Positive kernels for the spin-½ chain with XX couplings 4/(r + 1)² and short-range Ising bonds

Each site n ∈ ℤ has a spin Sₙ of length ½ (ħ = 1), and

H = Σₙ Σᵣ J(r) (SˣₙSˣₙ₊ᵣ + SʸₙSʸₙ₊ᵣ) + Σₙ [−0.5 SᶻₙSᶻₙ₊₁],

with J(r) = 4/(r + 1)² for every r ≥ 1. Bound the ground-state energy per site, e, with no cut-off on the range.

Bounds are rounded outwards (lower ones down, upper ones up), and each term of a lower bound, such as the self-energy, is rounded down. Gaps and percentages come from the printed numbers.

For a block of ℓ adjacent spins with total spin T, let Q(ℓ) = (Tˣ)² + (Tʸ)² ≥ 0. Summed over positions, it holds each pair at distance r < ℓ with weight 2(ℓ − r), and each [(Sˣₙ)² + (Sʸₙ)²] with weight ℓ. Since J = 1, 4/9, 1/4, 4/25, 1/9, 4/49, … is convex, the numbers a(ℓ) = [J(ℓ − 1) − 2J(ℓ) + J(ℓ + 1)]/2 are positive: a(4) = 37/1800, a(5) ≈ 0.00971, a(6) ≈ 0.00517, a(7) ≈ 0.00301, …. Per site, the sum of a(ℓ)Q(ℓ) over ℓ ≥ 4 is ½G(0) [(Sˣₙ)² + (Sʸₙ)²] + Σᵣ G(r) [SˣₙSˣₙ₊ᵣ + SʸₙSʸₙ₊ᵣ], where G equals J for r ≥ 3 and continues inwards along a straight line, G(2) = 17/50, G(1) = 43/100 and G(0) = 13/25. G is called a positive kernel because this operator is nonnegative. Odd blocks have half-integer spin and Q ≥ 1/2, so it is even at least (1/2)[a(5) + a(7) + …] ≥ 0.0077.

Taking that operator out of H leaves J − G = 57/100 at r = 1 and 47/450 at r = 2, the short-range terms, and the self-energy −(13/50) [(Sˣₙ)² + (Sʸₙ)²] = −13/100. Apart from that constant, this is the sum of the translates of

K = (57/200) (Sˣ₁Sˣ₂ + Sʸ₁Sʸ₂ + Sˣ₂Sˣ₃ + Sʸ₂Sʸ₃) + (47/450) (Sˣ₁Sˣ₃ + Sʸ₁Sʸ₃) − (1/4) (Sᶻ₁Sᶻ₂ + Sᶻ₂Sᶻ₃),

and so at least K's lowest level per site. The sectors of K begin at −0.116 for total Sᶻ = ±½ (3 states) and −0.125 for ±3/2 (1). So e ≥ −0.125 − 0.13 + 0.0077 = −0.2473.

A matrix-product state of bond dimension 24, with blocks of over 49 spins bounded piecewise by Cauchy–Schwarz, gives e ≤ −0.2052. It has ⟨Q(4)⟩ = 0.55, ⟨Q(5)⟩ = 0.77, ⟨Q(6)⟩ = 0.72, ⟨Q(7)⟩ = 0.91 and ⟨Q(12)⟩ = 1.17. Its Σ a(ℓ)[⟨Q(ℓ)⟩ − min Q(ℓ)] over 4 ≤ ℓ ≤ 49 is 0.0252, which is 60% of the gap from −0.2052 down to −0.2473.

Using only blocks with ℓ ≥ 6 gives G(0), …, G(4) ≈ 0.2585, 0.2290, 0.1995, 0.1701, 0.1406, so J − G ≈ 0.7710, 0.2449, 0.0799, 0.0194. Sharing each remaining term unevenly among its copies on five spins gives

K = 0.14 (Sˣ₁Sˣ₂ + Sʸ₁Sʸ₂) + 0.2455 (Sˣ₂Sˣ₃ + Sʸ₂Sʸ₃) + 0.2455 (Sˣ₃Sˣ₄ + Sʸ₃Sʸ₄) + 0.14 (Sˣ₄Sˣ₅ + Sʸ₄Sʸ₅) + 0.1 (Sˣ₁Sˣ₃ + Sʸ₁Sʸ₃) + 0.0449 (Sˣ₂Sˣ₄ + Sʸ₂Sʸ₄) + 0.1 (Sˣ₃Sˣ₅ + Sʸ₃Sʸ₅) + 0.03995 (Sˣ₁Sˣ₄ + Sʸ₁Sʸ₄) + 0.03995 (Sˣ₂Sˣ₅ + Sʸ₂Sʸ₅) + 0.0194 (Sˣ₁Sˣ₅ + Sʸ₁Sʸ₅) − 0.07 Sᶻ₁Sᶻ₂ − 0.18 Sᶻ₂Sᶻ₃ − 0.18 Sᶻ₃Sᶻ₄ − 0.07 Sᶻ₄Sᶻ₅.

The sectors of K begin at −0.1613 for total Sᶻ = ±½, −0.147 for ±3/2 and −0.125 for ±5/2. So e ≥ −0.1613 − 0.0647 (self-energy) + 0.0028 (odd blocks) − 0.0001 (rounding of the couplings) = −0.2233.

Below, couplings that fit in a cluster are bounded by minimizing over density matrices with equal left and right marginals. The longer ones are each set to their least value, −0.5 J(r), or absorbed in a kernel that equals J at those distances. It is the straight line, or an optimized one that may hold any squares of weighted sums of 25 adjacent spins and reweight the odd blocks. A gap is the distance to −0.2052 as a fraction of |e| ≈ 0.2052.

spins | ΣJ beyond the cluster | bond by bond | gap | straight line | gap | optimized | gap | its time
3 | 1.1 | −0.790 | 285% | −0.2473 | 21% | −0.234 | 14% | 0.1 s
4 | 0.89 | −0.714 | 248% | −0.233 | 14% | −0.231 | 13% | 0.2 s
5 | 0.73 | −0.570 | 178% | −0.2231 | 8.7% | −0.221 | 7.7% | 0.2 s
6 | 0.61 | −0.545 | 166% | −0.221 | 7.7% | −0.221 | 7.7% | 0.2 s
7 | 0.53 | −0.475 | 131% | −0.217 | 5.8% | −0.2151 | 4.8% | 0.3 s
8 | 0.47 | −0.460 | 124% | −0.216 | 5.3% | −0.2148 | 4.7% | 2 s

Altogether −0.2148 ≤ e ≤ −0.2052. The lower bound comes from the table's optimized entry for eight spins, by a separate certificate that is not printed. On eight spins the optimized kernel leaves a gap of 0.0096, 27 times smaller than the 0.2548 from bounding far bonds one by one. The kernels there, and the uncertified means of SˣₙSˣₙ₊ᵣ + SʸₙSʸₙ₊ᵣ, are:

r | J | straight-line G | optimized G | mean with the optimized G | in the trial state
0 | – | 0.124 | 0.102 | – | –
1 | 1.0 | 0.115 | 0.097 | −0.326 | −0.318
2 | 0.44 | 0.106 | 0.089 | 0.219 | 0.204
3 | 0.25 | 0.096 | 0.082 | −0.209 | −0.179
4 | 0.16 | 0.087 | 0.076 | 0.193 | 0.152
5 | 0.11 | 0.078 | 0.070 | −0.209 | −0.138
6 | 0.082 | 0.068 | 0.065 | 0.219 | 0.125
7 | 0.063 | 0.059 | 0.059 | −0.326 | −0.117